Ising square-lattice fragment of six spins with a staggered mode

With Pauli matrices X, Y, Z, and no cut-off on the quanta, whose energy is the unit,
H = h + a†a + gV(a + a†), g = 0.3,
h = 0.25(X₁ + X₂ + X₃ + X₄ + X₅ + X₆) − 0.5(Z₁Z₂ + Z₂Z₃ + Z₂Z₅ + Z₃Z₄ + Z₄Z₅ + Z₅Z₆),
V = X₁ − X₂ + X₃ − X₄ + X₅ − X₆.
Enclose the lowest energy E.

Bounds are rounded outwards (lower ones down, upper ones up). Gaps come from the printed numbers.

h has the lowest level −3.228. With |A|² = A†A, dropping |a + gV|² leaves h − 0.09V² ≥ −4.100, where
V² = 6 − 2(X₁X₂ − X₁X₃ + X₁X₄ − X₁X₅ + X₁X₆ + X₂X₃ − X₂X₄ + X₂X₅ − X₂X₆ + X₃X₄ − X₃X₅ + X₃X₆ + X₄X₅ − X₄X₆ + X₅X₆).
The bound ignores the commutators
C = [h, V] = −i(Y₁Z₂ − Z₁Y₂ − Y₂Z₃ + Z₂Y₃ − Y₂Z₅ + Z₂Y₅ + Y₃Z₄ − Z₃Y₄ − Y₄Z₅ + Z₄Y₅ + Y₅Z₆ − Z₅Y₆),
D = [V, C] = 4(Y₁Y₂ + Z₁Z₂ + Y₂Y₃ + Z₂Z₃ + Y₂Y₅ + Z₂Z₅ + Y₃Y₄ + Z₃Z₄ + Y₄Y₅ + Z₄Z₅ + Y₅Y₆ + Z₅Z₆),
C†C = 12 − 2(X₁X₂ − Y₁Y₃ − Z₁Z₃ − Y₁Y₅ − Z₁Z₅ + X₂X₃ + X₂X₅ − Y₂Y₆ − Z₂Z₆ + X₃X₄ + X₄X₅ − Y₄Y₆ − Z₄Z₆ + X₅X₆) + 4(Y₂Y₄ + Z₂Z₄ + Y₃Y₅ + Z₃Z₅) + 2(Y₁Z₂Y₃Z₄ − Y₁Z₂Z₃Y₄ − Z₁Y₂Y₃Z₄ + Z₁Y₂Z₃Y₄ − Y₁Z₂Y₄Z₅ + Y₁Z₂Z₄Y₅ + Z₁Y₂Y₄Z₅ − Z₁Y₂Z₄Y₅ + Y₁Z₂Y₅Z₆ − Y₁Z₂Z₅Y₆ − Z₁Y₂Y₅Z₆ + Z₁Y₂Z₅Y₆ − Y₂Y₃Z₄Z₅ − Y₂Z₃Z₄Y₅ − Z₂Y₃Y₄Z₅ − Z₂Z₃Y₄Y₅ − Y₂Z₃Y₅Z₆ + Y₂Z₃Z₅Y₆ + Z₂Y₃Y₅Z₆ − Z₂Y₃Z₅Y₆ + Y₃Z₄Y₅Z₆ − Y₃Z₄Z₅Y₆ − Z₃Y₄Y₅Z₆ + Z₃Y₄Z₅Y₆) + 4(Y₂Z₃Y₄Z₅ + Z₂Y₃Z₄Y₅).

Eigenstates have ⟨[H, Va]⟩ = ⟨(C − V)a − gV²⟩ = 0. Adding cg times this and its adjoint turns the square into |a + g(1 − c)V − gcC|², and leaves h − g²[(1 + c²)V² − c(1 − c)D + c²C†C]. Its lowest level, a lower bound on E for any c, is at least −4.011 at c = 0.05, −3.952 at 0.1, −3.925 at 0.15, −3.931 at 0.2 and −3.970 at 0.25 (near the best of eleven values tried, 20 ms in all). For c = 0.15 the operator is
h − 0.092025V² + 0.011475D − 0.002025C†C.

The adiabatic bound works with the coordinate q = (a + a†)/2 instead. The zero-point energy of an oscillator of frequency κ gives a†a ≥ (1 − κ²)q² − (1 − κ)/2, and what is left can be minimized at each q. The lowest level of h + 0.6qV is concave in q, so it lies above its chords, and its slope is at most 3.6 in size. At q = 0, ±0.4, …, ±2.4 it is at least −3.228, −3.392, −3.936, −4.935, −6.189, −7.532, −8.911. With κ = 0.1 the worst piece is −0.817 − 3.3575q + 0.99q² − 0.45, at q ≈ 1.696, so E ≥ −4.114. A finer and wider grid gives −4.109 at κ = 0.1, and a coherent state at q = 1.7 gives E ≤ −3.628.

Ritz gives −3.392 with 1 quantum, −3.465 with 2, −3.593 with 4, −3.7158 with 8 and −3.7228243 with 16. From below, E ≥ x if every 64×64 pivot Fₙ = h + n − x − (n + 1)g²VFₙ₊₁⁻¹V is positive, where a completed square shows Fₙ ≥ n/2 for large n. With that and Ritz at 25 quanta, E is in [−3.7228246, −3.7228245] (0.2 s). Relative to the shift from h's level (≈ 0.495) the gaps are 76% (square), 41% (commutator) and 78% (adiabatic).

uncertified means | h | V² | D | C†C
lowest level at c = 0 | −2.25 | 20.52 | 23.10 | 17.36
at c = 0.15 | −1.96 | 23.55 | 20.87 | 16.85
Ritz state, with ⟨a†a⟩ ≈ 2.0 | −1.46 | 26.45 | 15.71 | 24.29

As g varies, with the lower bounds on the left:
g | square | commutator (c) | adiabatic (κ) | E | coherent state
0.075 | −3.257 | −3.244 (0.2) | −3.248 (0.96) | [−3.238, −3.237] | −3.227
0.15 | −3.352 | −3.299 (0.2) | −3.318 (0.82) | [−3.271, −3.270] | −3.227
0.225 | −3.555 | −3.424 (0.2) | −3.454 (0.55) | [−3.342, −3.341] | −3.227
0.3 | −4.100 | −3.925 (0.15) | −4.109 (0.1) | [−3.723, −3.722] | −3.628
0.45 | −7.555 | −7.506 (0.05) | −7.941 (0.05) | [−7.454, −7.453] | −7.446
0.6 | −13.099 | −13.074 (0.03) | −13.548 (0) | [−13.050, −13.049] | −13.039